Lower bounds for two species far apart

Example 1: the triplet BNS (SMILES [N]B=S) and metaboric acid, in STO-3G

A. The triplet BNS (SMILES [N]B=S). Its nuclei are fixed at these points, in Å:
N 0 0 1.925
B 0 0 0.652
S 0 0 −1.046
We keep 14 electrons in 12 localized ROHF/STO-3G orbitals of the triplet, and freeze 14 core electrons. Filled in Hartree–Fock: 1 = sp(N), 2 = σ(N–B), 3 = σ(B–S), 4 = πx(B–S), 5 = πy(B–S), 6 = s(S). Half filled: 7 = px(N) − px(S), 8 = py(N) − py(S). Empty: 9 = σ*(N–B), 10 = πx*(N–B–S), 11 = πy*(N–B–S), 12 = σ*(B–S). Its Hartree–Fock energy is −471.21311 hartree.

B. Metaboric acid (BHO₂, SMILES OB=O, with its heavy atoms numbered from the left). Its nuclei are fixed at these points, in Å:
O1 0.102 −1.178 0
B 0.001 0.123 0
O3 −0.019 1.319 0
H −0.668 −1.738 0
We keep 16 electrons in 13 localized RHF/STO-3G orbitals, and freeze 6 core electrons. Filled in Hartree–Fock: 1 = sp(O1), 2 = pz(O1), 3 = σ(O1–B), 4 = σ(O1–H), 5 = σ(B–O3), 6 = πz(B–O3), 7 = π(B–O3), 8 = sp(O3). Empty: 9 = σ*(O1–B), 10 = σ*(O1–H), 11 = σ*(B–O3), 12 = πz*(B–O3), 13 = π*(B–O3). Its Hartree–Fock energy is −172.70067 hartree.

They are too far apart to interact, so H = H_A + H_B, where each part is the Hamiltonian in that species' orbitals, defined by its integrals rounded to doubles. Let E_A(N), E_B(N) and E(N) be the lowest energies of H_A, H_B and H with N electrons, at any spin, in this finite basis and not the continuum. Energies are in millihartree, measured from the Hartree–Fock energies as rounded above. Hartree–Fock means the solution that our iterations reach, which need not be the lowest. Bounds are proved, rounding errors included, and other numbers are only computed. The bounds are rounded outwards, and the windows between them come from the printed numbers. A solve can stop short of its optimum, usually by under 0.1 millihartree, so two solves of the same program can differ slightly.

A lower bound L comes from a semidefinite program that writes H − L as a sum of squares, plus terms that vanish at this electron number. The P, Q and G conditions supply the squares O†O in which O is a sum of terms a_p a_q (P), of terms a†_p a†_q (Q), or of terms a†_p a_q and a constant (G). The T2′ condition supplies (C + u)†(C + u) + (C + v)(C + v)†, whose three-body parts cancel. Here C is a sum of cubic terms a†_p a_q a_r, and u and v are sums of single annihilators. We average over the directions of the spin, and use the doublet part of T2′, with the terms E_pq a_r, where E_pq = a†_p↑ a_q↑ + a†_p↓ a_q↓. The dual program minimizes the energy over one- and two-electron density matrices that give the vanishing terms a zero mean and no allowed square a negative one. No real state need have these relaxed density matrices.

An upper bound comes from a trial state, at the spin that comes out lowest among those that we try. At each spin we try two or more choices of orbitals and starting point, suggested by a rough solve with T2′ in full, and keep the most promising.

First A alone, as a cation, neutral and anion, with upper bounds from selected-CI trial states.
N | trial state | E_A(N) ≤ | with P, Q and G, ≥ | with T2′, ≥
13 | quartet | 88.0 | −10.6 | 68.3
14 | triplet | −185.3 | −259.7 | −192.5
15 | doublet | −72.6 | −136.6 | −78.8

Next B alone, as a cation, neutral and anion, with upper bounds from selected-CI trial states.
N | trial state | E_B(N) ≤ | with P, Q and G, ≥ | with T2′, ≥
15 | doublet | 132.2 | 62.9 | 127.3
16 | singlet | −172.0 | −204.3 | −173.6
17 | doublet | 237.1 | 195.1 | 233.7

H conserves the number of electrons on each side, so E(N) is the least of E_A(N_A) + E_B(N − N_A) over integers N_A. We can bound each such case by adding the separate bounds. A single program for both species knows only the total, so it can do no better, and its relaxed density matrices need not give N_A a definite value.

N = 30, with no net charge. The cases that the tables above cover are these.
N_A | upper bound | lower, with P, Q and G | with T2′
13 | 88.0 + 237.1 = 325.1 | −10.6 + 195.1 = 184.5 | 68.3 + 233.7 = 302.0
14 | −185.3 − 172.0 = −357.3 | −259.7 − 204.3 = −464.0 | −192.5 − 173.6 = −366.1
15 | −72.6 + 132.2 = 59.6 | −136.6 + 62.9 = −73.7 | −78.8 + 127.3 = 48.5
So E(30) ≤ −357.3. The single program gives these bounds. Its shortfall is measured from the least of the sums above, with or without T2′ accordingly.
conditions | mean of N_A | variance of N_A | E(30) ≥ | window | shortfall
P, Q and G | 14.07 | 0.004 | −471.5 | 114.2 | 7.5
T2′ with p, q and r on the same species | 14.00 | 0.001 | −366.2 | 8.9 | 0.1
T2′ in full | 14.00 | 0.000 | −366.2 | 8.9 | 0.1

N = 29, a net charge of +1. The cases that the tables above cover are these.
N_A | upper bound | lower, with P, Q and G | with T2′
13 | 88.0 − 172.0 = −84.0 | −10.6 − 204.3 = −214.9 | 68.3 − 173.6 = −105.3
14 | −185.3 + 132.2 = −53.1 | −259.7 + 62.9 = −196.8 | −192.5 + 127.3 = −65.2
So E(29) ≤ −84.0. The single program gives these bounds. Its shortfall is measured from the least of the sums above, with or without T2′ accordingly.
conditions | mean of N_A | variance of N_A | E(29) ≥ | window | shortfall
P, Q and G | 13.46 | 0.006 | −309.6 | 225.6 | 94.7
T2′ with p, q and r on the same species | 13.45 | 0.004 | −174.8 | 90.8 | 69.5
T2′ in full | 13.45 | 0.003 | −174.7 | 90.7 | 69.4

N_A is an integer, so X = (N_A − 13)(N_A − 14) is never negative. Yet in the last row its mean is 0.003 − 0.45·0.55 = −0.244. So we bound H − μX, which lies below H for μ ≥ 0, with T2′ in full. That can gain at most 0.244 μ, and the best μ brings the relaxed mean of X to zero. We round the largest possible gains up.
We start at the μ whose largest possible gain is about 45% of the window, and choose up to five more from the results so far and the window that is left.
μ | largest possible gain | E(29) ≥ | gain | relaxed mean of N_A | of X
170 | 41.5 | −133.5 | 41.2 | 13.40 | −0.233
340 | 83.0 | −106.6 | 68.1 | 13.01 | 0.012
The window is now 22.6.

N = 31, a net charge of −1. The cases that the tables above cover are these.
N_A | upper bound | lower, with P, Q and G | with T2′
14 | −185.3 + 237.1 = 51.8 | −259.7 + 195.1 = −64.6 | −192.5 + 233.7 = 41.2
15 | −72.6 − 172.0 = −244.6 | −136.6 − 204.3 = −340.9 | −78.8 − 173.6 = −252.4
So E(31) ≤ −244.6. The single program gives these bounds. Its shortfall is measured from the least of the sums above, with or without T2′ accordingly.
conditions | mean of N_A | variance of N_A | E(31) ≥ | window | shortfall
P, Q and G | 14.87 | 0.004 | −352.1 | 107.5 | 11.2
T2′ with p, q and r on the same species | 14.91 | 0.002 | −256.8 | 12.2 | 4.4
T2′ in full | 14.91 | 0.000 | −256.8 | 12.2 | 4.4

N_A is an integer, so X = (N_A − 14)(N_A − 15) is never negative. Yet in the last row its mean is 0.000 − 0.91·0.09 = −0.082. So we bound H − μX, which lies below H for μ ≥ 0, with T2′ in full. That can gain at most 0.082 μ, and the best μ brings the relaxed mean of X to zero.
μ | largest possible gain | E(31) ≥ | gain | relaxed mean of N_A | of X
65 | 5.4 | −253.2 | 3.6 | 14.97 | −0.025
100 | 8.2 | −252.7 | 4.1 | 14.99 | −0.009
120 | 9.9 | −252.5 | 4.3 | 14.99 | −0.006
140 | 11.5 | −252.5 | 4.3 | 15.00 | −0.003
160 | 13.2 | −252.4 | 4.4 | 15.00 | −0.001
180 | 14.8 | −252.4 | 4.4 | 15.00 | 0.000
The window is now 7.8.

Example 2: the singlet F₂Ge (SMILES [F][Ge][F]) and a copy of itself, in the valence orbitals of 6-31G

The definitions and methods carry over from above, with every symbol now referring to this example.

A. The singlet F₂Ge (SMILES [F][Ge][F], with its heavy atoms numbered from the left). Its nuclei are fixed at these points, in Å:
F1 0 −1.321 0.781
Ge 0 0 −0.439
F3 0 1.321 0.781
We keep 18 electrons in 12 localized RHF/6-31G valence orbitals, freeze 32 core electrons and leave out everything beyond the span of the intrinsic atomic orbitals (built on a minimal ANO-RCC basis). Filled in Hartree–Fock: 1 = sp(F1), 2 = p(F1), 3 = px(F1), 4 = σ(F1–Ge), 5 = s(Ge), 6 = σ(Ge–F3), 7 = sp(F3), 8 = p(F3), 9 = px(F3). Empty: 10 = px(Ge), 11 = py(Ge), 12 = sp(Ge). Its Hartree–Fock energy is −2273.93743 hartree.

B is a copy of A. Energies are in millihartree, measured from the Hartree–Fock energies as rounded above.

First A alone, as a cation, neutral and anion, with upper bounds from selected-CI trial states.
N | trial state | E_A(N) ≤ | with P, Q and G, ≥ | with T2′, ≥
17 | doublet | 370.6 | 349.2 | 369.4
18 | singlet | −52.1 | −58.3 | −52.4
19 | doublet | −20.6 | −25.9 | −20.9

N = 36, with no net charge. The cases that the tables above cover are these, up to swapping A and B.
N_A | upper bound | lower, with P, Q and G | with T2′
17 | 370.6 − 20.6 = 350.0 | 349.2 − 25.9 = 323.3 | 369.4 − 20.9 = 348.5
18 | −52.1 − 52.1 = −104.2 | −58.3 − 58.3 = −116.6 | −52.4 − 52.4 = −104.8
So E(36) ≤ −104.2. The single program gives these bounds. Its shortfall is measured from the least of the sums above, with or without T2′ accordingly.
conditions | mean of N_A | variance of N_A | E(36) ≥ | window | shortfall
P, Q and G | 18.00 | 0.002 | −117.6 | 13.4 | 1.0
T2′ with p, q and r on the same species | 18.00 | 0.000 | −104.8 | 0.6 | within rounding
T2′ in full | 18.00 | 0.000 | −104.7 | 0.5 | within rounding

N = 35, a net charge of +1. The cases that the tables above cover are these, up to swapping A and B.
N_A | upper bound | lower, with P, Q and G | with T2′
17 | 370.6 − 52.1 = 318.5 | 349.2 − 58.3 = 290.9 | 369.4 − 52.4 = 317.0
So E(35) ≤ 318.5. The single program gives these bounds. Its shortfall is measured from the least of the sums above, with or without T2′ accordingly.
conditions | mean of N_A | variance of N_A | E(35) ≥ | window | shortfall
P, Q and G | 17.50 | 0.015 | 214.7 | 103.8 | 76.2
T2′ with p, q and r on the same species | 17.50 | 0.011 | 255.9 | 62.6 | 61.1
T2′ in full | 17.50 | 0.011 | 256.1 | 62.4 | 60.9

N_A is an integer, so X = (N_A − 17)(N_A − 18) is never negative. Yet in the last row its mean is 0.011 − 0.50·0.50 = −0.239. So we bound H − μX, which lies below H for μ ≥ 0, with T2′ in full. That can gain at most 0.239 μ, and the best μ brings the relaxed mean of X to zero.
μ | largest possible gain | E(35) ≥ | gain | relaxed mean of N_A | of X
120 | 28.7 | 284.1 | 28.0 | 17.50 | −0.223
240 | 57.4 | 308.5 | 52.4 | 17.50 | −0.163
290 | 69.4 | 314.4 | 58.3 | 17.50 | −0.051
350 | 83.7 | 306.9 | 50.8 | 17.50 | 0.551
330 | 78.9 | 313.0 | 56.9 | 17.50 | 0.155
310 | 74.1 | 314.6 | 58.5 | 17.50 | 0.030
The window is now 3.9.

N = 37, a net charge of −1. The cases that the tables above cover are these, up to swapping A and B.
N_A | upper bound | lower, with P, Q and G | with T2′
18 | −52.1 − 20.6 = −72.7 | −58.3 − 25.9 = −84.2 | −52.4 − 20.9 = −73.3
So E(37) ≤ −72.7. The single program gives these bounds. Its shortfall is measured from the least of the sums above, with or without T2′ accordingly.
conditions | mean of N_A | variance of N_A | E(37) ≥ | window | shortfall
P, Q and G | 18.50 | 0.015 | −148.8 | 76.1 | 64.6
T2′ with p, q and r on the same species | 18.50 | 0.021 | −127.8 | 55.1 | 54.5
T2′ in full | 18.50 | 0.019 | −127.5 | 54.8 | 54.2

N_A is an integer, so X = (N_A − 18)(N_A − 19) is never negative. Yet in the last row its mean is 0.019 − 0.50·0.50 = −0.231. So we bound H − μX, which lies below H for μ ≥ 0, with T2′ in full. That can gain at most 0.231 μ, and the best μ brings the relaxed mean of X to zero.
μ | largest possible gain | E(37) ≥ | gain | relaxed mean of N_A | of X
110 | 25.5 | −103.2 | 24.3 | 18.50 | −0.207
220 | 50.9 | −82.9 | 44.6 | 18.50 | −0.148
270 | 62.4 | −76.6 | 50.9 | 18.50 | −0.097
300 | 69.3 | −74.8 | 52.7 | 18.50 | −0.014
350 | 80.9 | −79.4 | 48.1 | 18.50 | 0.309
The window is now 2.1.